Quantum free energy of a tilted double well at T = 1/4

With ħ and Boltzmann's constant 1, H = p²/2 + V on the whole line, and V = (1/4)x⁴ − 2x² + (1/2)x. Bound F = −T ln Z, where Z = tr e^(−H/T).

Bounds are rounded outwards (lower ones down, upper ones up), and the gaps between them come from the printed numbers, unless stated otherwise.

Take a Gaussian state centred at −21/11 with variances 2/11 in x and 11/8 in p. By Wick, ⟨x⁴⟩ ≈ 17.3584 and ⟨x²⟩ ≈ 3.82645, so ⟨H⟩ ≈ 0.6875 + 4.3396 − 7.6529 − 0.9545 ≈ −3.5803. The variances' product is (n + ½)² = 1/4, and that Bose occupation n gives the entropy S = (n + 1)ln(n + 1) − n ln n = 0. Any state has ⟨H⟩ − TS ≥ F (Gibbs–Bogoliubov), so F ≤ −3.5803.

Oscillator states |n⟩ of frequency 11/4 about −23/12 have ⟨H⟩ ≈ 0.049587n² + 2.7011n − 3.5811, whose lowest values are −3.581, −0.830, 2.019, 4.968, 8.017. By Peierls's inequality their Boltzmann factors sum to at most Z, so all those with n ≤ 39 together give F ≤ −3.5811.

From below, V = (1/7)x² + (1/2)x − 225/49 + P with P = (1/4)(x² − 30/7)² ≥ 0. Dropping P lowers every level, and leaves a harmonic well with floor −3943/784 at −7/4 and ω² = 2/7. The floor plus T ln(2 sinh(ω/2T)), about −5.02934 + 0.23590, gives F ≥ −4.7935.

Golden–Thompson, tr e^(A+B) ≤ tr e^A e^B, puts F above its classical value: Z ≤ √(T/2π) ∫e^(−V/T). The first factor is 0.19947, and interval arithmetic puts the integral at most 2.210×10⁸, so F ≥ −4.4004. Keeping ω²(x + 2)²/2 with the kinetic energy, for ω = 2/3, Mehler's kernel gives Z ≤ √(ω/(2π sinh(ω/T))) ∫exp((κ(x + 2)² − V)/T) with κ = ω²/2 − Tω tanh(ω/2T) ≈ 0.07721. The first factor is 0.1217, and with κ unrounded the integral is at most 2.3334×10⁸, so F ≥ −4.2905.

Jensen's inequality for paths about their centroid (Feynman–Hibbs) smears V with variance 1/(12T) = 1/3 into (1/4)x⁴ − (3/2)x² + (1/2)x − 7/12. The same formula then bounds Z from below, with an integral of at least 1.4116×10⁶, so F ≤ −3.1370. Binding paths to their centroid with frequency ω = 11/4 (Feynman–Kleinert) cuts the variance to v = (T/ω²)(u coth u − 1) ≈ 0.1487664, where u = ω/2T, and adds T ln(sinh u/u) − ω²v/2 ≈ 0.212999. The potential is then about 0.25x⁴ − 1.777x² + 0.5x − 0.06794. Unrounded, it gives an integral of at least 8.415×10⁶, so F ≤ −3.5833.

Another split, picked for its gap in a larger basis, is V = (1/2)x² + (1/2)x − 25/4 + P with P = (1/4)(x² − 5)². Now keep P, and let Π project on the harmonic well's lowest states. The levels of ΠHΠ bound F from above. Replacing P by the smaller PΠ(ΠPΠ)⁻¹ΠP (Bazley–Fox) bounds it from below, and changes only finitely many harmonic levels, so the rest sum exactly. Gaps are relative to the estimated mean energy above V's minimum, Δ ≈ 1.42.
states | F ≥ | F ≤ | gap/Δ | time
2 | −4.260 | −2.461 | 127% | <0.01 s
4 | −3.794 | −3.335 | 32% | <0.01 s
6 | −3.635 | −3.527 | 7.6% | <0.01 s
8 | −3.614 | −3.558 | 3.9% | <0.01 s
12 | −3.6008 | −3.5956 | 0.37% | <0.01 s
16 | −3.59899 | −3.59809 | 0.063% | <0.01 s
24 | −3.598773 | −3.598758 | 0.0011% | <0.01 s
32 | −3.5987696 | −3.5987692 | 2.8×10⁻⁵% | <0.01 s
With 12 states the first levels lie in [−3.601, −3.595], [−1.77, −1.75], [−1.10, −1.06], [0.17, 0.27], [1.04, 1.15]. With the first split, 12 states would leave an unrounded gap of 6.5% of Δ.

These are the bounds on F over a range of temperatures, with each simple method's parameters chosen anew.
T | harmonic: F ≥ | classical: F ≥ | Mehler: F ≥ | 32 states | Gaussian: F ≤ | Peierls: F ≤ | Hibbs: F ≤ | Kleinert: F ≤
1 | −5.595 | −4.127 | −4.105 | [−3.842, −3.841] | −3.644 | −3.643 | −3.819 | −3.835
1/2 | −4.971 | −4.148 | −4.087 | [−3.615, −3.614] | −3.582 | −3.582 | −3.496 | −3.602
1/4 | −4.794 | −4.401 | −4.291 | [−3.599, −3.598] | −3.580 | −3.581 | −3.137 | −3.583
1/8 | −4.764 | −4.621 | −4.473 | [−3.599, −3.598] | −3.580 | −3.581 | −2.377 | −3.581
1/16 | −4.762 | −4.775 | −4.596 | [−3.599, −3.598] | −3.580 | −3.581 | −1.439 | −3.581